A spin-6 Bose gas with collision energies 7, 5, 6, 0, 4, 0, 6: bounds for all particle numbers

N bosons of spin f = 6 share one spatial mode, so each has 13 states. With n_F the number of pairs of total spin F = 0, 2, 4, 6, 8, 10, 12,
H = 7 n₀ + 5 n₂ + 6 n₄ + 4 n₈ + 6 n₁₂.
Bound the ground-state energy E_N for every N, and the energy per pair e = lim 2E_N/N².

Bounds are rounded outwards (lower ones down, upper ones up), and the certificate's constant and x_F terms down. Pair fractions are rounded to sum to 1.

The energy per pair is linear in the fractions x_F of pairs with each F, and any condensate bounds it from above. In one Zeeman state the x_F are squared Clebsch–Gordan coefficients, and the energies are about 6 for |6⟩, 3.130 for |5⟩, 3.813 for |4⟩, 2.879 for |3⟩, 3.791 for |2⟩, 3.874 for |1⟩ and 4.060 for |0⟩. The lowest has x = (0, 0, 0, 84/323, 24/133, 1485/7429, 1100/3059). Among all superpositions of two Zeeman states, the following have the two lowest interior minima. The state √p |5⟩ + √(1 − p) |0⟩ has at most (72/23) p² + 4.0596 (1 − p)² + (336/437) p(1 − p), which is at most 1.957 at p = 0.572. The state √p |3⟩ + √(1 − p) |−3⟩ has at most (8808/3059) p² + (8808/3059) (1 − p)² + 4.0132 p(1 − p), which is at most 2.443 at p = 1/2. Varying all 13 amplitudes gives e ≤ 1.574, with x ≈ (0.0769, 0, 0, 0.3746, 0, 0.3760, 0.1725).

For k = 1, …, 12, the rank-k multipole's square, N + 2 Σ R_k(F) n_F with the 6j symbol R_k(F) = 13{6 6 F; 6 6 k}, isn't negative. So G_k = Σ R_k(F) x_F ≥ −1/(N − 1), which tends to 0. Minimizing over the x_F under such conditions bounds e from below. Start from e ≥ 0 at x₆ = 1, and each time impose the violated one that gains most. Only the closest runners-up are named, and bounds come from the unrounded minima.
1. G₂ = (770 x₀ + 609 x₂ + 280 x₄ − 105 x₆ − 370 x₈ − 275 x₁₀ + 484 x₁₂)/770 is −3/22 there. Imposing G₂ ≥ 0 gives e ≥ 0.735, at x₂ = 5/34 and x₆ = 29/34. In its place, G₄ (which was −0.27) would give 0.227, G₁ (which was −0.50) would give no gain and G₅ (which was −0.17) would give no gain.
2. G₁ = (−42 x₀ − 39 x₂ − 32 x₄ − 21 x₆ − 6 x₈ + 13 x₁₀ + 36 x₁₂)/42 is −0.563 there. Imposing G₁ ≥ 0 gives e ≥ 1.441, at x₆ = 176/323, x₁₀ = 84/391 and x₁₂ = 105/437. In its place, G₄ (which was −0.17) would give 1.166, G₈ (which was −0.35) would give 1.166 and G₅ (which was −0.16) would give 1.108.
3. G₈ = (49742 x₀ − 23902 x₂ + 17461 x₄ − 16485 x₆ + 18657 x₈ + 6193 x₁₀ + 121 x₁₂)/49742 is −0.153 there. Imposing G₈ ≥ 0 gives e ≥ 1.573, at x₀ ≈ 0.077, x₆ ≈ 0.375, x₁₀ ≈ 0.376 and x₁₂ ≈ 0.172. In its place, G₄ (which was −0.10) would give 1.547.
All 12 now hold. As Σ x_F = 1,
7 x₀ + 5 x₂ + 6 x₄ + 4 x₈ + 6 x₁₂ ≥ 1.5733 + 5.612 G₂ + 1.046 G₁ + 0.8603 G₈ + 0.3727 x₂ + 2.8809 x₄ + 4.9501 x₈,
so for every N, 1.5733 N(N − 1) − 7.5183 N ≤ 2E_N ≤ 1.574 N(N − 1). This certificate is rounded.

Before rounding, the two sides agree within 10⁻⁵, so no condensate beats the best one found by more than that, while the mean over all pair states is 304/91. Unrounded, the best condensate has, for k ≤ 8, G₁ ≈ 0, G₂ ≈ 0, G₃ ≈ 0, G₄ ≈ 0, G₅ ≈ 0, G₆ ≈ 0.37, G₇ ≈ 0, G₈ ≈ 0.

At finite N, the bounds on E_N are:
N | ≥ (same certificate) | ≥ (linear program at this N) | ≤ (diagonalization) | ≤ (condensate)
4 | −5.6 | 0.0 | 5.1 | 9.5
5 | −3.1 | 0.0 | 10.5 | 15.8
6 | 1.0 | 1.4 | 17.0 | 23.7
8 | 13.9 | 13.9 | 35.3 | 44.1
9 | 22.8 | 22.8 | 46.7 | 56.7